Boundary terms in a cluster bound for the spinless t–V model on a chain with 8-rings and six sites per cell at n = 1/2

Spinless fermions move on an infinite one-dimensional lattice with sites A, B, C, D, E and F in each cell. Each cell's bonds, with the far end's cell offset in brackets, are of four types:
  α: A–D
  β: A–E, D–F
  γ: B–E, C–F
  δ: E–F(1), F–E(1)
Coordination numbers are 2 for A and D, 1 for B and C, and 4 for E and F.

  H = Σ_bonds [−t T_ij + V q_i q_j],

with T_ij = c†_i c_j + h.c. and q_i = n_i − ½. Here t = 1 and V = 1. There are n = 1/2 fermions per site, or 3 per cell, and e is the ground-state energy per site.

Take the cluster A0 B0 C0 D0 E0 F0 E1, with sites numbered 1 to 7 in that order. Sites are named by position, so B1 is site B of cell 1. Which equalities between the means of equivalent operators raise its lower bound on e most, starting from equal weights?

Bounds are rounded outwards (lower ones down, upper ones up). Gaps and percentages come from the printed numbers.

Averaging a ground state over the lattice's symmetries keeps its energy and gives equivalent terms equal means. The equivalent sites are A ~ D, B ~ C and E ~ F. So if a cluster operator h has the same total coefficient, for each type of term, as one cell of H, then 6e = ⟨h⟩, which is at least the lowest level λ of h over all sectors of particle number. Particle–hole symmetry makes a chemical potential unnecessary. A cluster's means refer to the lowest state of h, or to a mixture if there are several. The cluster has the bonds α 14, β 15 46, γ 25 36, δ 67. Equal weights give
  h = −(T_14 + T_15 + T_25 + T_36 + T_46) − 2 T_67 + (q_1 q_4 + q_1 q_5 + q_2 q_5 + q_3 q_6 + q_4 q_6) + 2 q_6 q_7,
and e ≥ −0.9269. The largest sector has 35 states. Some of the means that should agree are (uncertified)
  T_15 0.392, T_46 0.250;
  q_1 q_5 −0.067, q_4 q_6 −0.036;
  T_25 0.910, T_36 0.369;
  q_2 q_5 −0.216, q_3 q_6 −0.061.

Upper bounds come from trial states. Uncorrelated sites, filled at random, have energy 0. A Hartree–Fock state with about equal densities on equivalent sites gives e ≤ −0.7451. Matrix-product states of bond dimension 16 and 40 give e ≤ −0.7526 and −0.7547. A gap is the distance from a lower bound to −0.7547, relative to the energy 0.7547 gained over the uncorrelated sites.

If operators O₁ and O₂ are equivalent in the lattice, a multiple of O₁ − O₂ may be added to h, and the best one forces ⟨O₁⟩ = ⟨O₂⟩. For the five types of operator whose means disagree most, among simple ones on up to three orbitals, imposing just the most violated relation gives
  T_25 − T_36, with mean 0.541: e ≥ −0.8714;
  T_13 − T_24, with mean 0.287: e ≥ −0.9202;
  q_3 q_6 − q_2 q_5, with mean 0.155: e ≥ −0.8832;
  T_15 − T_46, with mean 0.142: e ≥ −0.9238;
  q_2 T_45 − q_3 T_16, with mean 0.130: e ≥ −0.9147.
Each step below makes such trials and keeps the best, reoptimizing all coefficients. An arrow is a translation, and ~ another symmetry.
step | O₁ | O₂ | their sites | ⟨O₁⟩, ⟨O₂⟩ before | both after | lower bound | its rise as a share of the starting gap
1 | T_25 | T_36 | B0 E0 ~ C0 F0 | 0.910, 0.369 | 0.618 | −0.8714 | 32%
2 | T_15 | T_46 | A0 E0 ~ D0 F0 | 0.607, 0.242 | 0.338 | −0.8534 | 10%
3 | q_3 q_6 | q_2 q_5 | C0 F0 ~ B0 E0 | −0.115, −0.228 | −0.133 | −0.8360 | 10%
4 | q_4 q_5 | q_1 q_6 | D0 E0 ~ A0 F0 | 0.058, 0.024 | 0.030 | −0.8340 | 1.2%
5 | q_3 q_5 | q_2 q_6 | C0 E0 ~ B0 F0 | 0.084, 0.012 | 0.029 | −0.8331 | 0.5%
6 | q_5 T_16 | q_6 T_45 | E0 A0 F0 ~ F0 D0 E0 | 0.017, 0.009 | 0.013 | −0.8331 | 0%
7 | q_2 T_16 | q_3 T_45 | B0 A0 F0 ~ C0 D0 E0 | −0.010, −0.021 | −0.013 | −0.8330 | 0.1%
8 | q_2 T_45 | q_3 T_16 | B0 D0 E0 ~ C0 A0 F0 | 0.076, 0.071 | 0.073 | −0.8329 | 0.1%
9 | T_24 | T_13 | B0 D0 ~ A0 C0 | −0.206, −0.221 | −0.213 | −0.8329 | 0%

Steps 4, 5, 6, 7, 8 and 9 bring in operators that h did not contain. Rounded to three decimals, the final certificate adds to h
  0.997(T_25 − T_36) + 0.678(T_15 − T_46) + 0.979(q_3 q_6 − q_2 q_5) + 0.661(q_4 q_5 − q_1 q_6) + 0.057(q_3 q_5 − q_2 q_6) + 0.222(q_5 T_16 − q_6 T_45) + 0.061(q_2 T_16 − q_3 T_45) + 0.087(q_2 T_45 − q_3 T_16) + 0.027(T_24 − T_13).
With 0, 1, 2, … fermions the lowest levels are about 1.75, −3.24, −4.997, −4.997, −4.997, −4.997, −3.24, 1.75. The proved minimum gives e ≥ −4.9974/6 = −0.8329.

Optimizing the weights of H's terms imposes 4 relations and gives −0.8340. Whole families add to that:
family | more relations | lower bound | share of that gap closed
+ q_k T_ij | 12 | −0.8329 | 1.4%
+ q_i q_j | 4 | −0.8330 | 1.3%
+ the families on up to two orbitals together | 5 | −0.8329 | 1.4%
+ the families on up to three orbitals together | 17 | −0.8329 | 1.4%
The single families' largest mismatches at the optimized weights are q_2 T_16 −0.004 against q_3 T_45 −0.049; q_3 q_5 0.083 against q_2 q_6 0.013.
The family T_ij, with one relation, gains next to nothing alone and has no row. The last row took <0.1 s from a warm start, and the nine chosen relations reach 100% of its gain over their starting point.

The gap 0.0782 of the best bound splits among the terms of H by the difference of their uncertified means:
term | coefficient per site | mean in the bound | in the best trial state | part of the gap
T_ij on α bonds | −1/6 | 0.869 | 0.850 | 0.003
q_i q_j on α bonds | 1/6 | −0.202 | −0.194 | 0.001
T_ij on β bonds | −1/3 | 0.346 | 0.363 | −0.006
q_i q_j on β bonds | 1/3 | −0.058 | −0.059 | −0.0003
T_ij on γ bonds | −1/3 | 0.647 | 0.809 | −0.054
q_i q_j on γ bonds | 1/3 | −0.133 | −0.179 | −0.015
T_ij on δ bonds | −1/3 | 0.647 | 0.290 | 0.119
q_i q_j on δ bonds | 1/3 | −0.133 | −0.043 | 0.030

Result: −0.8329 ≤ e ≤ −0.7547, a gap of 10%. The lower bound comes from step 9, as worked above. The best mean-field energy found, −0.7451, is too high by 0.0096 to 0.0878.